Sums of squares for the gap of a 5-state chain with a matrix-product ground state

On an infinite chain with the states |0⟩, |1⟩, |2⟩, |3⟩, |4⟩, Ω has amplitudes ⋯A(s₁)A(s₂)⋯, where
A(0) = [[1,0,0], [0,2,0], [0,0,2]]
A(1) = [[0,0,0], [1,0,0], [0,2,0]]
A(2) = [[0,1,0], [0,0,0], [1,0,0]]
A(3) = [[0,0,1], [1,0,0], [0,1,0]]
A(4) = [[0,0,0], [0,0,1], [1,0,0]]
In H = Σhᵢ, each h projects 2 adjacent sites on the kernel of their density matrix in Ω. Bound the bulk gap Δ.

All bounds are rounded outwards (lower ones down, upper ones up). The factor after “at least” comes from the printed bounds, and is rounded down.

The entries of A(s₁)A(s₂) give the 2-site states that occur in Ω:
(1,1): |00⟩ + |21⟩ + |23⟩ + |32⟩ + |34⟩
(1,2): |02⟩ + 2|20⟩ + 2|31⟩ + |33⟩
(1,3): |03⟩ + |24⟩ + 2|30⟩
(2,1): 2|01⟩ + 2|03⟩ + |10⟩ + |30⟩ + |42⟩ + |44⟩
(2,2): 4|00⟩ + |12⟩ + |32⟩ + 2|41⟩ + |43⟩
(2,3): 2|04⟩ + |13⟩ + |33⟩ + 2|40⟩
(3,1): 2|02⟩ + 2|04⟩ + 2|11⟩ + 2|13⟩ + |20⟩ + |31⟩ + |33⟩ + |40⟩
(3,2): 4|01⟩ + 2|03⟩ + 4|10⟩ + |22⟩ + 2|30⟩ + |42⟩
(3,3): 4|00⟩ + 2|14⟩ + |23⟩ + |34⟩ + |43⟩
They span 9 of 25 dimensions. Products of length 2 span all 3×3 matrices and 3 sites have exactly 9 zero-energy states. So on any longer stretch those differ only by their end indices, and Ω is the infinite chain's only one. The range of h, split into the parts P that it does not mix, is the orthogonal complement, spanned by these vectors:
P₁: |23⟩ − |34⟩; |12⟩ + |21⟩ − |32⟩; |12⟩ − |21⟩ + |34⟩ − |43⟩; |14⟩ − |23⟩ + |32⟩ − |43⟩; |32⟩ − |34⟩ − |41⟩ + |43⟩; |00⟩ − |12⟩ − |14⟩ − |23⟩ − |41⟩ − |43⟩
P₂: |01⟩ − |10⟩ − |44⟩; |22⟩ − |42⟩ + |44⟩; |03⟩ + |24⟩ − |30⟩ − |44⟩; |03⟩ − |22⟩ − |24⟩ − |42⟩ − |44⟩; |01⟩ − |03⟩ − |22⟩ + |24⟩ − |42⟩ + |44⟩
P₃: |20⟩ − |31⟩; |02⟩ − |13⟩ − |20⟩ + |33⟩; |02⟩ − |13⟩ − |33⟩ + |40⟩; |02⟩ − |04⟩ − |11⟩ + |13⟩ − |20⟩ + |33⟩; |02⟩ + 2|04⟩ − |11⟩ − |13⟩ − |33⟩ − |40⟩

The transfer map E(X) = ΣA(s)XA(s)ᵀ is [[1,1,1], [2,4,1], [2,5,4]] on X₁₁,X₂₂,X₃₃ and [[2,0,1], [3,4,1], [1,1,2]] on X₁₂,X₂₃,X₃₁ (likewise transposed). From (x − 1)²(x − 7)(x³ − 8x² + 18x − 13)² = 0 its top eigenvalue is λ = 7, with left eigenvector L = diag(1, 2, 1) and right R = diag(1, 2, 4). The next in modulus is 4.831, so the correlation length is 2.70.

One site has density matrix [[33,0,0,0,0], [0,10,0,6,0], [0,0,3,0,1], [0,6,0,8,0], [0,0,1,0,9]]/63. A single mode Σₓe^(ikx)(Oₓ − ⟨O⟩)Ω is orthogonal to Ω, so Δ is at most its energy f/S, where f and S are the Fourier sums over all x of ⟨O₀†HOₓ⟩ and of the connected Cₓ = ⟨O₀†Oₓ⟩. The 9 best distinct bounds from the |s⟩⟨t| (all of these have ⟨O⟩ = 0), with k the best multiple of π/2 or π/3 for each O:
O | C₀, C₁, C₂ | f | k | S | Δ ≤
|0⟩⟨1| | 10/63, 4/49, 148/3087 | 0.1057 + 0.03011 cos k | 0 | 155/252 | 0.221
|0⟩⟨2| | 1/21, 2/147, 1/147 | 0.0348 + 0.00422 cos k | 0 | 233/2016 | 0.338
|0⟩⟨3| | 8/63, 20/441, 115/3087 | 0.0859 + 0.00358 cos k | 0 | 461/1008 | 0.196
|0⟩⟨4| | 1/7, 34/441, 152/3087 | 0.0835 + 0.0271 cos k | 0 | 599/1008 | 0.187
|1⟩⟨0| | 11/21, 4/49, 148/3087 | 0.520 − 0.109 cos k | 0 | 247/252 | 0.420
|1⟩⟨4| | 1/7, 0, 2/3087 | 0.143 − 0.0661 cos k | 0 | 25/168 | 0.517
|3⟩⟨0| | 11/21, 20/441, 115/3087 | 0.562 − 0.0766 cos k | 0 | 41/48 | 0.569
|3⟩⟨4| | 1/7, 4/441, 2/343 | 0.1477 − 0.02187 cos k | 0 | 403/2016 | 0.630
|4⟩⟨0| | 11/21, 34/441, 152/3087 | 0.629 − 0.0607 cos k | 0 | 983/1008 | 0.583
Optimizing a plane wave of one tensor B that replaces the A's on 1, 2, 3 sites (36, 180, 900 parameters, 8 s) gives Δ ≤ 0.0265, 0.0237, 0.0230 at k = 0.

Lower bounds. Let εₘ be the least nonzero level of m consecutive terms with open ends. Terms more than 1 apart commute, so their products are ≥ 0, and ‖h‖ ≤ 1. Squaring the block and adding its translates, as Knabe did, then gives Δ ≥ (mεₘ − 1)/(m − 1), which no length below makes positive. More flexibly, a semidefinite program makes Σᵢⱼhᵢhⱼ/(m − |i − j|) − γΣhᵢ/m + Y⊗1 − 1⊗Y ≥ 0 on the block, where Y acts on the excited states of m − 1 terms, within each class of strings that they connect. Over all translates Y cancels and only distant products are missing, so H² ≥ γH and Δ ≥ γ.
m | largest matrix | εₘ ≥ | unknowns in Y | γ | seconds
2 | 42 | 0.1489 | 51 | fails (≈ −0.33) | 0.07
3 | 209 | 0.0888 | 2301 | fails (≈ −0.020) | 7

So Δ ≤ 0.0230, and none of these lower bounds is positive. The level ε₃ exceeds Δ by a factor of at least 3.8. A ring of 6 sites has gap 0.0183 (uncertified).